Uncertainty principles compared for a quadratic-plus-quartic potential in three dimensions

(a) A particle in three dimensions has H = −∇² + V with V = 4r⁴ − r²/4 (ħ²/2m = 1). E₀ is its lowest energy. Find which inequalities for the kinetic energy T bound E₀, and how well.
(b) As in (a), with V = 9r⁴ − r²/4.

Bounds are rounded outwards (lower ones down, upper ones up). Gaps and percentages come from the rounded numbers as printed.

(a) The ground state has no node, so work among radial states. Here ∇²ψ = ψ″ + 2ψ′/r, with weight r².

The radial field r^q has divergence (q + 2)r^(q − 1), so Cauchy–Schwarz gives 4T⟨r^(2q)⟩ ≥ (q + 2)²⟨r^(q − 1)⟩². The power means ⟨r^k⟩^(1/k) grow with k.

Hardy, q = −1. T ≥ (1/4)⟨1/r²⟩, so H ≥ U = 4r⁴ − r²/4 + 1/(4r²), and
  r²(U − 19/18) = 4r⁶ − r⁴/4 − 19r²/18 + 1/4 = (r² − 1/3)²(4r² + 9/4) + r⁴/6 ≥ 0
gives E₀ ≥ 19/18 > 1.05.

Coulomb, q = 0. With s = 1/⟨1/r⟩, T ≥ 1/s². But ⟨r²⟩ ≥ s² points the wrong way for −r²/4, so the minimum of 4s⁴ − s²/4 + 1/s², about 2.874, is not shown to be a bound.

Heisenberg, q = 1. With s = √⟨r²⟩, T ≥ 9/(4s²), while ⟨r⁴⟩ ≥ s⁴ and ⟨r²⟩ = s². So ⟨H⟩ ≥ F = 4s⁴ − s²/4 + 9/(4s²), and
  s²(F − 179/36) = 4s⁶ − s⁴/4 − 179s²/36 + 9/4 = (s² − 2/3)²(4s² + 81/16) + s⁴/48 ≥ 0
gives E₀ ≥ 179/36 > 4.97.

Upper bound. The mean energy of any trial state is at least E₀. The state ψ = e^(−ar²/2) has ⟨rⁿ⁺²⟩/⟨rⁿ⟩ = (n + 3)/(2a), and kinetic energy 3a/2. So ⟨H⟩ = 3a/2 + 15/a² − 3/(8a), which has a minimum near a = 2.68, and a = 5/2 gives E₀ ≤ 15/4 + 12/5 − 3/20 = 6.

A more flexible state does better. Take ψ = (1 + 4r²/3)φ with φ = e^(−2r²), so that ψ′/φ = −16r³/3 − 4r/3. Averaging over the normalized φ², ⟨rⁿ⁺²⟩/⟨rⁿ⟩ = (n + 3)/8, so ⟨r²⟩ = 3/8, ⟨r⁴⟩ = 15/64, ⟨r⁶⟩ = 105/512 and ⟨r⁸⟩ = 945/4096. Then
  norm = ⟨16r⁴/9 + 8r²/3 + 1⟩ = 5/12 + 1 + 1 = 29/12
  kinetic = ⟨256r⁶/9 + 128r⁴/9 + 16r²/9⟩ = 35/6 + 10/3 + 2/3 = 59/6
  potential = ⟨64r⁸/9 + 92r⁶/9 + 10r⁴/3 − r²/4⟩ = 105/64 + 805/384 + 25/32 − 3/32 = 1699/384
and E₀ ≤ (59/6 + 1699/384)/(29/12) = 5475/928 < 5.90.

So 4.97 ≤ E₀ ≤ 5.90, a gap of 16% of the zero-point energy (5.89). Numerically (uncertified) E₀ ≈ 5.889. On the same scale the lower bounds 1.05 and 4.97 miss it by 82% and 16%, and the upper bounds 6.00 and 5.90 by 1.9% and 0.19%.

(b) Hardy, q = −1. T ≥ (1/4)⟨1/r²⟩, so H ≥ U = 9r⁴ − r²/4 + 1/(4r²), and
  r²(U − 23/16) = 9r⁶ − r⁴/4 − 23r²/16 + 1/4 = (r² − 1/4)²(9r² + 4) + r⁴/4 ≥ 0
gives E₀ ≥ 23/16 > 1.437.

Coulomb, q = 0. With s = 1/⟨1/r⟩, T ≥ 1/s². But ⟨r²⟩ ≥ s² points the wrong way for −r²/4, so the minimum of 9s⁴ − s²/4 + 1/s², about 3.835, is not shown to be a bound.

Heisenberg, q = 1. With s = √⟨r²⟩, T ≥ 9/(4s²), while ⟨r⁴⟩ ≥ s⁴ and ⟨r²⟩ = s². So ⟨H⟩ ≥ F = 9s⁴ − s²/4 + 9/(4s²), and
  s²(F − 33/5) = 9s⁶ − s⁴/4 − 33s²/5 + 9/4 = (s² − 1/2)²(9s² + 171/20) + (1/5)(s² − 3/4)² ≥ 0
gives E₀ ≥ 33/5 = 6.6.

Upper bound. The state ψ = e^(−ar²/2) has ⟨rⁿ⁺²⟩/⟨rⁿ⟩ = (n + 3)/(2a), and kinetic energy 3a/2. So ⟨H⟩ = 3a/2 + 135/(4a²) − 3/(8a), which has a minimum near a = 3.53, and a = 7/2 gives E₀ ≤ 21/4 + 135/49 − 3/28 = 387/49 < 7.898.

A more flexible state does better. Take ψ = (1 + 5r²/3)φ with φ = e^(−5r²/2), so that ψ′/φ = −25r³/3 − 5r/3. Averaging over the normalized φ², ⟨rⁿ⁺²⟩/⟨rⁿ⟩ = (n + 3)/10, so ⟨r²⟩ = 3/10, ⟨r⁴⟩ = 3/20, ⟨r⁶⟩ = 21/200 and ⟨r⁸⟩ = 189/2000. Then
  norm = ⟨25r⁴/9 + 10r²/3 + 1⟩ = 5/12 + 1 + 1 = 29/12
  kinetic = ⟨625r⁶/9 + 250r⁴/9 + 25r²/9⟩ = 175/24 + 25/6 + 5/6 = 295/24
  potential = ⟨25r⁸ + 1055r⁶/36 + 49r⁴/6 − r²/4⟩ = 189/80 + 1477/480 + 49/40 − 3/40 = 3163/480
and E₀ ≤ (295/24 + 3163/480)/(29/12) = 9063/1160 < 7.813.

So 6.600 ≤ E₀ ≤ 7.813, a gap of 16% of the zero-point energy (7.80). Numerically (uncertified) E₀ ≈ 7.7949. On the same scale the lower bounds 1.437 and 6.600 miss it by 82% and 15%, and the upper bounds 7.898 and 7.813 by 1.3% and 0.23%.